Li²⁺ in a spherical cavity with a screening cloud: local-energy bounds

In atomic units, H = −½∇² − 3/r + 6 − 8r² acts in the 3D continuum region r < 0.5, with ψ = 0 at r = 0.5. The terms after the first two are the potential of a uniform cloud of charge −2 that fills the ball. Bound E, the lowest level with ℓ = 0, from both sides. Levels are counted within that sector.

Bounds, including intermediate ones, are rounded outwards (lower ones down, upper ones up). Gaps and shortfalls come from the printed numbers.

The terms 6 − 8r² are at least 4. Removing the wall at r = 0.5 lowers every level, to the Coulomb level n = 1, so E ≥ −3²/(2·1²) + 4 = −0.5000. A share 0.48 of the kinetic energy holds −3/r above its level n = 1, −4.5/0.48. The other 0.52 sees the empty cavity, whose lowest level exceeds 19.73, so E ≥ 0.52·19.73 − 4.5/0.48 + 4 ≥ 4.884. The tangent 3/r ≤ (1/8)/r² + 18 turns the empty cavity's Bessel order 1/2 into 0. That function's first positive zero exceeds 2.404, so E ≥ 2.404²/0.5 − 18 + 4 ≥ −2.442.

Put r = ½x and write the radial function as f(x). On 0 < x < 1,
  Hf = [−2x f″ − 4f′ − (6 − 6x + 2x³)f]/x.
The boundary condition is f(1) = 0. If f > 0 inside, E lies between the extremes of the local energy e = Hf/f (Barta). For e to stay finite, f needs f′(0) = −(3/2)f(0) (the cusp) and f″(1) = −2f′(1).

Degree 2 allows:
  f = (1 − x)(2 − x) = 2 − 3x + x²,
  f′ = −3 + 2x,
  f″ = 2,
  x·Hf = 18x − 24x² + 2x³ + 6x⁴ − 2x⁵,
  e = (18 − 6x − 4x² + 2x³)/(2 − x).
Expand both polynomials in x^j(1 − x)^(3 − j):
j | numerator | denominator | ratio
0 | 18 | 2 | 9.00
1 | 48 | 5 | 9.60
2 | 38 | 4 | 9.50
3 | 10 | 1 | 10.00
The denominators are positive, so f has no other zero and e is a weighted mean of the ratios. Rows 0 and 3 prove 9.00 ≤ E ≤ 10.00.

Degree 7 does better:
  f = (1 − x)(1122 − 561x − 43x² + 71x³ − 50x⁴ + 17x⁵ − x⁶) = 1122 − 1683x + 518x² + 114x³ − 121x⁴ + 67x⁵ − 18x⁶ + x⁷,
  f′ = −1683 + 1036x + 342x² − 484x³ + 335x⁴ − 108x⁵ + 7x⁶,
  f″ = 1036 + 684x − 1452x² + 1340x³ − 540x⁴ + 42x⁵,
  x·Hf = 10614x − 15942x² + 5020x³ + 756x⁴ − 652x⁵ + 170x⁶ + 128x⁷ − 128x⁸ + 36x⁹ − 2x¹⁰,
  e = (10614 − 5328x − 308x² + 448x³ − 204x⁴ − 34x⁵ + 94x⁶ − 34x⁷ + 2x⁸)/(1122 − 561x − 43x² + 71x³ − 50x⁴ + 17x⁵ − x⁶).
Expand both polynomials in x^j(1 − x)^(8 − j):
j | numerator | denominator | ratio
0 | 10614 | 1122 | 9.45989
1 | 79584 | 8415 | 9.45740
2 | 259588 | 27446 | 9.45814
3 | 481096 | 50864 | 9.45848
4 | 553916 | 58565 | 9.45814
5 | 405374 | 42864 | 9.45721
6 | 183932 | 19450 | 9.45666
7 | 47244 | 4995 | 9.45826
8 | 5250 | 555 | 9.45946
Rows 6 and 0, rounded outwards, prove 9.45665 ≤ E ≤ 9.45990. Subdivision sharpens that to 9.45756 ≤ E ≤ 9.45990, with e least near x = 0.70.

The next level in the sector is Δ ≈ 55.7 higher. Polynomials fitted to flatten e about a numerical solution's energy, checked exactly, give:
degree | lower | upper | gap/Δ | seconds
4 | 9.24 | 9.49 | 0.0045 | 0.006
6 | 9.4570 | 9.4590 | 3.6e-5 | 0.009
8 | 9.4579635 | 9.4579724 | 1.6e-7 | 0.01

At E ≈ 9.458 the eigenfunction's series begins 1 − 1.5x + 0.462x² + 0.101x³ − 0.105x⁴ + 0.0547x⁵, and f/1122 begins 1 − 1.5x + 0.462x² + 0.102x³ − 0.108x⁴ + 0.0597x⁵. The printed f of degree 7 has ⟨r⟩ ≈ 0.2261, against 0.2261 for the eigenfunction (both uncertified). Its bounds are 4.2e-5 Δ apart, while its mean energy agrees with E to 1e-8 Δ. The comparison bounds fall short of the best upper bound by 0.18 Δ (free atom), 0.082 Δ (shared kinetic energy) and 0.21 Δ (inverse-square tangent).

The sector's lowest level of H + g/r is concave in g, with slope ⟨1/r⟩. Local-energy bounds put it above 14.98 at g = 1, above 3.56 at g = −1 and below 9.46 at g = 0. The two chords give 5.52 ≤ ⟨1/r⟩ ≤ 5.90.